Rydberg blockade on a 12-site fragment of the face-centred cubic lattice, at detuning Δ = 6

Among 12 atoms, the blockaded pairs are 1–2, 1–4, 1–5, 1–6, 2–5, 2–6, 3–7, 3–8, 4–6, 5–6, 5–10, 6–7, 6–10, 7–8, 7–9, 7–11, 7–12, 8–11, 8–12, 9–12, 11–12. No such pair may be doubly excited. In units of half the Rabi frequency, H = −Σ σˣᵢ − Δk on the allowed configurations, where k counts excited atoms and Δ = 6. Bound the lowest energy E₀.

Bounds, including those on Hψ/ψ, ⟨k⟩ and the cliques' levels, are rounded outwards (lower ones down, upper ones up). Widths come from the printed bounds.

Keeping the blockade only inside the cliques {1,2,5,6}, {3}, {4}, {7,8,11,12}, {9}, {10} enlarges the space, which can only lower the energy. Each clique is then a superatom whose drive grows as √size, with lowest level −(6 + √(36 + 4×4))/2 > −6.606 and −(6 + √(36 + 4×1))/2 > −6.163, so E₀ ≥ −2×6.606 − 4×6.163 = −37.864.

Off-diagonal elements are ≤ 0, so E₀ ≥ min Hψ/ψ for any ψ > 0 (Barta). The N(k) configurations with k excitations leave at most F(k) atoms free to be excited. Take ψ = 3.1ᵏ. Then Hψ/ψ (last column) is lowest for an excited set that leaves the most free:
k | N | such a set | its free atoms | F | −k/3.1 − 6k − 3.1F ≥
0 | 1 | {} | {1…12} | 12 | −37.2
1 | 12 | {3} | {1,2,4,5,6,9,10,11,12} | 9 | −34.23
2 | 45 | {2,4} | {3,7…12} | 7 | −34.35
3 | 62 | {2,4,10} | {3,7,8,9,11,12} | 6 | −37.57
4 | 37 | {2,3,4,10} | {9,11,12} | 3 | −34.6
5 | 10 | {2,3,4,9,10} | {11} | 1 | −34.72
6 | 1 | {2,3,4,9,10,11} | {} | 0 | −37.94
So this ψ gives E₀ ≥ −37.94. From above, ψ = 10ᵏ weights the rows by N×100ᵏ, mostly k = 5 (9.1%) and k = 6 (90.6%). The unrounded weights give ⟨k⟩ ≥ 5.902, so E₀ ≤ −(6 + 2/10)⟨k⟩ ≤ −36.59.

Now let ψ be any function of k. Barta gives E₀ ≥ −37.05 if every ratio r(k) = ψ(k+1)/ψ(k) has F(k)r(k) ≤ 37.05 − 6k − k/r(k−1). Rounding each down:
  r(0) = 37.05/12 → 3.087
  r(1) = (37.05 − 6 − 1/3.087)/9 → 3.414
  r(2) = (37.05 − 12 − 2/3.414)/7 → 3.494
  r(3) = (37.05 − 18 − 3/3.494)/6 → 3.031
  r(4) = (37.05 − 24 − 4/3.031)/3 → 3.91
  r(5) = (37.05 − 30 − 5/3.91)/1 → 5.771
and finally 37.05 − 36 − 6/5.771 ≈ 0.010 ≥ 0. This is a tridiagonal eigenproblem with squared off-diagonals (k+1)F(k) = 12, 18, 21, 24, 15, 6. Rayleigh's upper bound replaces F(k) by its mean (k+1)N(k+1)/N(k), giving 12, 2²×45/12 ≈ 15.0, 3²×62/45 ≈ 12.4, 4²×37/62 ≈ 9.55, 5²×10/37 ≈ 6.76, 6²×1/10 ≈ 3.60.

Or each excited atom brings its own factor:
atoms | neighbours | factor | true occupation ≈
3, 4, 9, 10 | 3: {7,8} | 6.03 | 0.97
2, 11 | 2: {1,5,6} | 6.03 | 0.97
1, 5, 8, 12 | 1: {2,4,5,6} | 0.16 | <0.0001
6, 7 | 6: {1,2,4,5,7,10} | 0.08 | <0.0001
Of the 168 configurations, none is worse than the first of these three:
  {2,4,7,10} excited, none free: −24 − 3/6.03 − 1/0.08 ≥ −36.998
  {2,3,4,9,10,11} excited, none free: −36 − 6/6.03 ≥ −36.996
  {2,4,10} excited, {3,7,8,9,11,12} free: −18 − 3/6.03 − 3×6.03 − 0.08 − 2×0.16 ≥ −36.988
So E₀ ≥ −36.998, against −37.94 with one factor.

Barta's and Rayleigh's bounds, each optimized separately, with parameters counted after symmetry and widths relative to the 0.97409 that driving provably gains below −36:
  ψ(k), from the two tridiagonal eigenvalues (6 parameters): [−37.0414, −36.5963], 46%
  a factor per excited atom (4 parameters): [−36.9945, −36.9740], 2.1%
  × a function of k (9 parameters): [−36.9753, −36.9740], 0.13%
  × a factor per free atom (11 parameters): [−36.974104, −36.974090], 0.0014%
  × second-neighbour pair factors (16 parameters): [−36.974093, −36.974090], <0.001%
  eigenvector (all 168 configurations): [−36.974091, −36.974090]

Eigenvectors also give E₀ ≥ −35.5143 at Δ = 5.75 and −38.437 at 6.25. By concavity in Δ, the ground state's ⟨k⟩ lies between 4(36.97409 − 35.5143) = 5.83916 and 4(38.437 − 36.97409) = 5.85164. So a measurement finds the one maximum independent set with probability ≥ ⟨k⟩ − 5 ≥ 0.83916 (numerically 0.86).